Matching powers in a factorization for a four-term power-law potential in three dimensions

(a) A particle in three dimensions has H = −∇² + V with V = r²/4 + r/2 − 17/(4r) + 15/(4r²) (ħ²/2m = 1). E₀ is its lowest energy with angular momentum ℓ = 3. Choose the factorization so as to cancel as much of V as possible. Does it give E₀ exactly?
(b) As in (a), with V = r²/4 + r/2 − 21/(4r) + 51/(4r²).
(c) As in (a), with V = r²/4 + r/2 − 23/(4r) + 18/r².

Bounds are rounded outwards (lower ones down, upper ones up). Gaps and percentages come from the rounded numbers as printed.

(a) Writing ψ = r³Yf(r), with Y a spherical harmonic, makes f a radial function in 9 dimensions, with ∇²f = f″ + 8f′/r and weight r⁸.

For real W(r), integrating ‖f′ + Wf‖² by parts gives H = A†A + U, with A = d/dr + W and U = V + div W − W², where div W = W′ + 8W/r (it is enough to treat f that vanish near r = 0). As A†A ≥ 0, E₀ ≥ inf U, and a number lies under U if the difference can be written with no negative term. Take W = ar + b + k/r, and cancel the coefficients in U of
  r²: 1/4 − a² = 0, take a = 1/2
  r: 1/2 − 2ab = 1/2 − b = 0, so b = 1/2
  1/r²: −k² + 7k + 15/4 = 0, take k = −1/2

With W = r/2 + 1/2 − 1/(2r),
  div W = 9/2 + 4/r − 7/(2r²) and W² = r²/4 + r/2 − 1/4 − 1/(2r) + 1/(4r²)
  U = 19/4 + 1/(4r)
  r(U − 19/4) = 1/4 ≥ 0
so E₀ ≥ 19/4 = 4.75, though not with equality, as U isn't constant.

It pays to cancel less. For W = r/2 + 12/25 − 1/(2r),
  div W = 9/2 + 96/(25r) − 7/(2r²) and W² = r²/4 + 12r/25 − 337/1250 − 12/(25r) + 1/(4r²)
  U = r/50 + 2981/625 + 7/(100r)
  r(U − 29/6) = r²/50 − 239r/3750 + 7/100 = (1/50)(r − 11/6)² + 6r/625 + 1/360 ≥ 0
so E₀ ≥ 29/6 > 4.833.

Upper bound. The mean energy of any trial state is at least E₀. The state f = √r·e^(−a²r²/2) has ⟨rⁿ⁺²⟩/⟨rⁿ⟩ = (n + 10)/(2a²) and ⟨r⟩ = 315√π/(256a), and kinetic energy 65a²/16. So ⟨H⟩ = 65a²/16 + 5/(4a²) + 315√π/(512a) − 595√π·a/512 + 15a²/16, which has a minimum near a = 0.821, and a = 5/6 gives E₀ ≤ 1625/576 + 9/5 + 189√π/256 − 2975√π/3072 + 125/192 < 4.865.

So 4.833 ≤ E₀ ≤ 4.865, a gap of 0.66% of the height above the bottom of the well (4.84). Numerically (uncertified) E₀ ≈ 4.8508. On the same scale the lower bounds 4.750 and 4.833 miss it by 2.1% and 0.37%, and the upper by 0.29%.

(b) Take W = ar + b + k/r, and cancel the coefficients in U of
  r²: 1/4 − a² = 0, take a = 1/2
  r: 1/2 − 2ab = 1/2 − b = 0, so b = 1/2
  1/r²: −k² + 7k + 51/4 = 0, take k = −3/2

With W = r/2 + 1/2 − 3/(2r),
  div W = 9/2 + 4/r − 21/(2r²) and W² = r²/4 + r/2 − 5/4 − 3/(2r) + 9/(4r²)
  U = 23/4 + 1/(4r)
  r(U − 23/4) = 1/4 ≥ 0
so E₀ ≥ 23/4 = 5.75, though not with equality, as U isn't constant.

It pays to cancel less. For W = r/2 + 7/15 − 22/(15r),
  div W = 9/2 + 56/(15r) − 154/(15r²) and W² = r²/4 + 7r/15 − 281/225 − 308/(225r) + 484/(225r²)
  U = r/30 + 2587/450 − 133/(900r) + 299/(900r²)
  r²(U − 5677/975) = r³/30 − 431r²/5850 − 133r/900 + 299/900 = (r − 13/6)²(r/30 + 23/325) + 13r/5400 ≥ 0
so E₀ ≥ 5677/975 > 5.8225.

Upper bound. The state f = r^(3/2) e^(−a²r²/2) has ⟨rⁿ⁺²⟩/⟨rⁿ⟩ = (n + 12)/(2a²) and ⟨r⟩ = 693√π/(512a), and kinetic energy 69a²/20. So ⟨H⟩ = 69a²/20 + 3/(2a²) + 693√π/(1024a) − 1323√π·a/1024 + 51a²/20, which has a minimum near a = 0.811, and a = 4/5 gives E₀ ≤ 276/125 + 75/32 + 3465√π/4096 − 1323√π/1280 + 204/125 < 5.8512.

So 5.8225 ≤ E₀ ≤ 5.8512, a gap of 0.87% of the height above the bottom of the well (3.30). Numerically (uncertified) E₀ ≈ 5.83937. On the same scale the lower bounds 5.7500 and 5.8225 miss it by 2.7% and 0.51%, and the upper by 0.36%.

(c) Take W = ar + b + k/r, and cancel the coefficients in U of
  r²: 1/4 − a² = 0, take a = 1/2
  r: 1/2 − 2ab = 1/2 − b = 0, so b = 1/2
  1/r²: −k² + 7k + 18 = 0, take k = −2

With W = r/2 + 1/2 − 2/r,
  div W = 9/2 + 4/r − 14/r² and W² = r²/4 + r/2 − 7/4 − 2/r + 4/r²
  U = 25/4 + 1/(4r)
  r(U − 25/4) = 1/4 ≥ 0
so E₀ ≥ 25/4 = 6.25, though not with equality, as U isn't constant.

It pays to cancel less. For W = r/2 + 7/15 − 59/(30r),
  div W = 9/2 + 56/(15r) − 413/(30r²) and W² = r²/4 + 7r/15 − 787/450 − 413/(225r) + 3481/(900r²)
  U = r/30 + 1406/225 − 163/(900r) + 329/(900r²)
  r²(U − 101/16) = r³/30 − 229r²/3600 − 163r/900 + 329/900 = (r − 2)²(r/30 + 83/1680) + (32/1575)(r − 23/8)² ≥ 0
so E₀ ≥ 101/16 > 6.312.

Upper bound. The state f = r² e^(−a²r²/2) has ⟨rⁿ⁺²⟩/⟨rⁿ⟩ = (n + 13)/(2a²) and ⟨r⟩ = 1024/(231√π·a), and kinetic energy 71a²/22. So ⟨H⟩ = 71a²/22 + 13/(8a²) + 512/(231√π·a) − 2944a/(693√π) + 36a²/11, which has a minimum near a = 0.807, and a = 4/5 gives E₀ ≤ 568/275 + 325/128 + 640/(231√π) − 11776/(3465√π) + 576/275 < 6.345.

So 6.312 ≤ E₀ ≤ 6.345, a gap of 1.1% of the height above the bottom of the well (2.97). Numerically (uncertified) E₀ ≈ 6.3349. On the same scale the lower bounds 6.250 and 6.312 miss it by 2.9% and 0.77%, and the upper by 0.34%.